The best order of 6 unequal inverse-square repellers in a linear harmonic trap

6 classical particles move on the x axis: 3 of kind A (charge q = 1, trap energy 0.5x²), 1 of kind B (charge q = 2, trap energy x²) and 2 of kind C (charge q = 3, trap energy 0.5x²). A pair at distance r adds qq′/r². Find the order in the ground state, and enclose its energy E₀.

Bounds, including the cost of other orders, are rounded outwards (lower ones down, upper ones up), and the closest rival's energy down and its slack up. Percentages come from the printed bounds.

Clusters first. Write each trap energy as kx²/2. The k total 7, so Lagrange's identity bounds the trap energy below by Σ_pairs kk′r²/14, and each pair can be minimized alone.
pair | number | energy | best r | minimum
AA | 3 | (1/14)r² + 1/r² | 1.934 | 0.5345
AB | 3 | (1/7)r² + 2/r² | 1.934 | 1.0690
AC | 6 | (1/14)r² + 3/r² | 2.546 | 0.9258
BC | 2 | (1/7)r² + 6/r² | 2.546 | 1.8516
CC | 1 | (1/14)r² + 9/r² | 3.35 | 1.6036
So E₀ ≥ 15.67. The sum of a triple's three such pair energies has the minimum (certified as below) AAA 1.964 (×1), ABA 3.117 (×3), AAC 2.757 (×6), ABC 4.315 (×6), CAC 3.761 (×3), CBC 5.707 (×1). Each pair lies in 4 triples, and dividing the total by 4 gives E₀ ≥ 17.68. The 15 clusters of 4, divided by 6, give 19.60. The 6 clusters of 5, divided by 4, give 21.18.

In a fixed order each pair energy is convex in x′ − x, so it lies above its tangent at trial positions, a constant force 2qq′/r³. The particles then decouple. With G the net force on one from the others, minimizing kx²/2 − Gx gives E ≥ E_trial − Σ (kx − G)²/(2k) for that whole order. Take CAABAC at −2.98, −1.54, −0.65, 0.38, 1.47, 2.93. For each later particle, a row gives the distance, the pair energy and the force on that particle.
C₁ | 1.44, 1.44676, 2.0094 | 2.33, 0.5526, 0.4743 | 3.36, 0.53146, 0.3163 | 4.45, 0.1515, 0.0681 | 5.91, 0.25767, 0.0872
A₂ | 0.89, 1.26247, 2.837 | 1.92, 0.54253, 0.5651 | 3.01, 0.11037, 0.0733 | 4.47, 0.15014, 0.0672
A₃ | 1.03, 1.88519, 3.6606 | 2.12, 0.2225, 0.2099 | 3.58, 0.23408, 0.1308
B₄ | 1.09, 1.68336, 3.0887 | 2.55, 0.92272, 0.7237
A₅ | 1.46, 1.40739, 1.9279
particle | G | kx | slack
C₁ | −2.9553 | −2.98 | 0.00031
A₂ | −1.5332 | −1.54 | 2.3×10⁻⁵
A₃ | −0.69 | −0.65 | 0.00080
B₄ | 0.7296 | 0.76 | 0.00023
A₅ | 1.5121 | 1.47 | 0.00089
C₆ | 2.9368 | 2.93 | 2.3×10⁻⁵
The rows' pair energies sum to 2.93999 + 2.06551 + 2.34177 + 2.60608 + 1.40739, and the trap adds 11.35455. The minimum for CAABAC is therefore in [22.7130, 22.7153].

trial for CAABAC | lower | upper | gap/E₀
equal spacing 1.2 from −3.1, matched to the equilibrium | 10 | 24 | 62%
equilibrium rounded to 0.1 | 20.0 | 22.9 | 13%
equilibrium rounded to 0.01 | 22.7130 | 22.7153 | 0.010%
equilibrium rounded to 0.001 | 22.71484 | 22.71513 | 0.0013%
Measured from the final upper bound, the cluster bounds leave 31%, 22%, 14% and 6.8%.

The closest rival, CAAABC, taken at −3.01, −1.59, −0.71, 0.12, 1.15, 2.88, has the unbalanced forces −0.029, 0.089, −0.111, 0.028, 0.026, 0.008, so it can't go below its energy less its slack, 23.086 − 0.012 = 23.074. Certifying all 30 orders (up to reflection) at their equilibria, in interval arithmetic, took 0.05 s. The table has the lowest 14 and the highest two.
rank | order | spacings | E, at least
1 | CAABAC | 1.44, 0.89, 1.03, 1.09, 1.46 | 22.71511
2 | CAAABC | 1.43, 0.87, 0.83, 1.03, 1.73 | 23.085
3 | ACABAC | 1.29, 1.23, 1.03, 1.09, 1.45 | 24.91
4 | ACBAAC | 1.29, 1.46, 1.03, 0.88, 1.43 | 24.98
5 | ACAABC | 1.28, 1.21, 0.84, 1.03, 1.72 | 25.28
6 | AABACC | 0.99, 1.07, 1.03, 1.22, 1.82 | 25.45
7 | AAABCC | 0.98, 0.87, 1.02, 1.45, 1.83 | 25.53
8 | ABAACC | 1.22, 1.02, 0.83, 1.20, 1.81 | 25.75
9 | AACBAC | 0.97, 1.16, 1.38, 1.09, 1.45 | 26.14
10 | AABCAC | 0.99, 1.06, 1.37, 1.19, 1.43 | 26.32
11 | BAAACC | 1.07, 0.82, 0.82, 1.19, 1.80 | 26.42
12 | AACABC | 0.97, 1.15, 1.15, 1.03, 1.72 | 26.43
13 | ABACAC | 1.21, 1.02, 1.14, 1.18, 1.43 | 26.54
14 | ABCAAC | 1.20, 1.35, 1.13, 0.87, 1.41 | 26.80
29 | AACCAB | 0.94, 1.12, 1.48, 1.10, 1.05 | 31.40
30 | AAACCB | 0.95, 0.83, 1.09, 1.49, 1.37 | 31.42
The first equilibrium's energy is at most 22.71512. So 22.71511 ≤ E₀ ≤ 22.71512, and the ground state is CAABAC. Any inequivalent order costs at least 0.36 more, about 1.6% of E₀.